The one-dimensional exponential model of He₂

Four electrons on a continuous line repel by w(r) = exp(−r/3), in atomic units. Fixed nuclei of charges 2 and 2 at x = −1 and 1 attract each with v(x) = −2 exp(−|x + 1|/3) − 2 exp(−|x − 1|/3). E is the lowest singlet, and E′ the lowest triplet. Nuclear repulsion is not included.

Bounds, including those on v, orbital energies and Onsager's cost, are rounded outwards (lower ones down, upper ones up). Gaps and the percentage recovered come from the printed numbers.

Cutting the line at ±16 with Neumann conditions can only lower E, and v ≥ −0.021 outside. With one, two, three or four electrons out there, their repulsion dropped and the rest bounded as below, the energy is at least −5.688 − 0.021 = −5.709, −4.666 − 2 × 0.021 = −4.708, −2.684 − 3 × 0.021 = −2.747 or −4 × 0.021 = −0.084. So a lower bound for |x| < 16 holds on the whole line, up to −5.709.

At the nuclei, v(1) = −2 exp(−2/3) − 2 = −3.027. Inside the cuts, orbitals 1 to 6 have energies of at least −2.684, −2.114, −1.498, −1.103, −0.768, −0.521. Dropping w gives E ≥ −2 × 2.684 − 2 × 2.114 = −9.596.

Onsager: w is positive definite, so the four electrons with countercharges 1.5 and 1.5 at −1 and 1 have energy ≥ 0, self-terms included. In place of their repulsion, v becomes −0.5 exp(−|x + 1|/3) − 0.5 exp(−|x − 1|/3), at a cost of ½(4 + 1.5² + 1.5²)w(0) + 2.25w(2) ≤ 5.406. The new levels inside the cuts give E ≥ −2 × 0.600 − 2 × 0.334 − 5.406 = −7.274, recovering 68% of w's effect (about 3.41).

A preliminary trial state gives E ≤ −6.18. Bazley's inequality w ≥ P[P(w + c)⁻¹P]⁻¹P − c holds for any projection P and shift c > 0. If P keeps the orbital products with energy under the cutoff −6.18 + 6c, all others stay at or above −6.18, and a finite matrix gives the bound. Projected singly, the pairs in the orbitals (1,1,2,2), even or odd under exchange, would trade means for harmonic means:
pair | number | ⟨w⟩ | 1/⟨1/(w + 0.02)⟩ − 0.02
(1,1) even | 1 | 0.726 | 0.678
(1,2) odd | 3 | 0.631 − 0.110 ≈ 0.521 | 0.480
(1,2) even | 1 | 0.631 + 0.110 ≈ 0.741 | 0.693
(2,2) even | 1 | 0.601 | 0.502
First order is about −9.596 + 0.726 + 3 × 0.521 + 0.741 + 0.601 ≈ −5.965. The cutoff −6.06 keeps 119 singlets and gives −6.193. The best trial state's main configurations in the first eight orbitals have these uncertified weights.
orbitals | energy | in that matrix's lowest state | in the best trial state
(1,1,2,2) | −2 × 2.684 − 2 × 2.114 = −9.596 | 0.7511 | 0.7460
(1,1,2,4) | −2 × 2.684 − 2.114 − 1.103 = −8.585 | 0.1555 | 0.1590
(1,2,2,3) | −2.684 − 2 × 2.114 − 1.498 = −8.410 | 0.0688 | 0.0689
(1,1,3,3) | −2 × 2.684 − 2 × 1.498 = −8.364 | 0.0134 | 0.0139
(1,2,3,4) | −2.684 − 2.114 − 1.498 − 1.103 = −7.399 | 0.0030 | 0.0033
(1,1,4,4) | −2 × 2.684 − 2 × 1.103 = −7.574 | 0.0027 | 0.0029
(1,1,2,6) | −2 × 2.684 − 2.114 − 0.521 = −8.003 | 0.0022 | 0.0021
all others | – | 0.0033 | 0.0039

Rayleigh–Ritz with walls at ±16 gives upper bounds, and gaps are relative to w's effect, 3.41.
c | cutoff | Neumann states | lower | upper | gap | time
0.02 | −6.06 | 119 | −6.1925 | −6.1831 | 0.28% | 0.095 s
0.15 | −5.28 | 290 | −6.1885 | −6.1836 | 0.14% | 0.17 s
0.3 | −4.38 | 711 | −6.1867 | −6.1839 | 0.082% | 0.45 s
At the fixed cutoff −5.28, c = 0.0075 gives −6.1901, c = 0.075 gives −6.1891, c = 0.15 gives −6.1885 and c = 0.165 gives only the omitted states' −5.28 − 6 × 0.165 = −6.27. Altogether −6.1867 ≤ E ≤ −6.1839.

The same method encloses the other state.
state | bound without w (inside the cuts) | main orbitals and weight | lower | upper | minus E
lowest triplet | −8.980 | (1,1,2,3), 59% | −5.9272 | −5.9248 | [0.2567, 0.2619]

Moving the two nuclei gives:
distance | nuclear repulsion | that plus E | E′ − E
1 | 4w(1) = 2.8661 | [−3.6971, −3.6939] | [0.1836, 0.1912]
1.5 | 4w(1.5) = 2.4261 | [−3.9601, −3.9570] | [0.2203, 0.2272]
2 | 4w(2) = 2.05367 | [−4.1331, −4.1302] | [0.2567, 0.2619]
2.5 | 4w(2.5) = 1.7384 | [−4.2420, −4.2381] | [0.2845, 0.2923]
3.5 | 4w(3.5) = 1.2456 | [−4.3406, −4.3368] | [0.3251, 0.3323]
The total falls at each step outwards.